Temple and Schur bounds for Fe₅ as a centred tetrahedron

All 5 sites are Fe³⁺ (s = 5/2). H = Σ J Sᵢ·Sⱼ over 10 bonds (model values, cm⁻¹):
J = 60 on 1–2
J = 50 on 1–3, 1–4, 2–3, 2–4, 3–4, 4–5
J = 12 on 1–5
J = 10 on 2–5, 3–5
Bound E(S), the lowest energy of total spin S, and find the ground state's spin.

Bounds are rounded outwards (lower ones down, upper ones up), and the squared elements w and the terms of Schur's sum are rounded up. Errors and differences come from the printed numbers.

With S(…) summing spins, H is H₀ = 60 S₁·S₂ + 50 S(1,2)·S₃ + 10 S(1,2,3)·S₅ + 50 S(1,2,3,5)·S₄ plus V = 2 S₁·S₅. If S(1,2), S(1,2,3) and S(1,2,3,5) have spins a, b and c, H₀ has Kambe's levels ε = 5 a(a+1) + 20 b(b+1) − 20 c(c+1) + 25 S(S+1) − 1006.25. Also 2 S₁·S₅ ≥ −2×(5/2)×(5/2 + 1) = −17.5.

By Weyl, a sector's nth level is at least its nth ε − 17.5; ρ is this bound for n = 2. Its first Kambe state has ⟨H⟩ = η ≥ E, where each bond of V adds J × projection factors × the dot product of the groups it joins. V's squared elements w to other states follow from 6j symbols, and only nonzero ones are listed. Temple gives E ≥ η − Σw/(ρ − η) if η < ρ. The Schur complement gives E ≥ L if L < ρ and Σ w/(ε − 17.5 − L) ≤ η − L.

S = 3/2, 84 multiplets: (a, b, c) = (1, 3/2, 4) at ε = −1227.5, (2, 3/2, 4) at −1207.5, (3, 3/2, 4) at −1177.5, (4, 3/2, 4) at −1137.5, …
  η = −1227.5 + 2×(−1/5)×(15/4) = −1229, and ρ = −1225.
  To (2, 3/2, 4) at −1207.5: w = 2²×42/5 = 33.6
  To (0, 5/2, 4) at −1137.5: w = 2²×175/18 < 38.89
  To (1, 5/2, 4) at −1127.5: w = 2²×7/6 < 4.667
  To (2, 5/2, 4) at −1107.5: w = 2²×224/45 < 19.92
  Temple: E ≥ −1229 − 97.077/4 ≥ −1253.27, worse than Weyl's −1245.
  Schur: L = −1233.63 works, as 33.6/8.63 + 38.89/78.63 + 4.667/88.63 + 19.92/108.63 ≤ 3.894 + 0.495 + 0.053 + 0.184 = 4.626 ≤ 4.63.

S = 5/2, 111 multiplets: (a, b, c) = (0, 5/2, 5) at ε = −1212.5, (1, 5/2, 5) at −1202.5, (2, 5/2, 5) at −1182.5, (3, 5/2, 5) at −1152.5, …
  η = −1212.5 + 0 = −1212.5, and ρ = −1220.
  To (1, 5/2, 5) at −1202.5: w = 2²×625/48 < 52.09
  To (1, 7/2, 5) at −1062.5: w = 2²×25/2 = 50
  Temple fails, as η ≥ ρ.
  Schur: L = −1224.48 works, as 52.09/4.48 + 50/144.48 ≤ 11.628 + 0.347 = 11.975 ≤ 11.98.

Diagonalization certifies −1231.09018 ≤ E(3/2) ≤ −1231.09017. Errors from that upper end, relative to η − E ≈ −1229 + 1231.09017 = 2.09017, with Schur and Ritz keeping the lowest Kambe states exactly:
  Weyl: ≥ −1245 (665%)
  Temple: ≥ −1253.27 (1061%)
  1 state: ≥ −1233.63 (122%), ≤ −1229 (100%)
  2 states: ≥ −1231.24 (7.2%), ≤ −1230.43 (32%)
  3 states: ≥ −1231.22 (6.2%), ≤ −1230.45 (31%)
  5 states: ≥ −1231.128 (1.8%), ≤ −1230.85 (11%)
  10 states: ≥ −1231.09031 (<0.01%), ≤ −1231.0883 (0.089%)
Second-order perturbation theory, −1229 − 33.6/20 − 38.89/90 − 4.667/100 − 19.92/120 ≈ −1231.32, is too low by 11% of η − E.

For other spins Weyl gives E(1/2) ≥ −1200 from (2, 1/2, 3), E(7/2) ≥ −1145 from (1, 7/2, 6), E(9/2) ≥ −1000 from (2, 9/2, 7), and no less for the rest. So S = 3/2 is lowest, by between −1224.48 + 1231.09017 = 6.61017 and −1212.5 + 1231.09018 = 18.59018 cm⁻¹.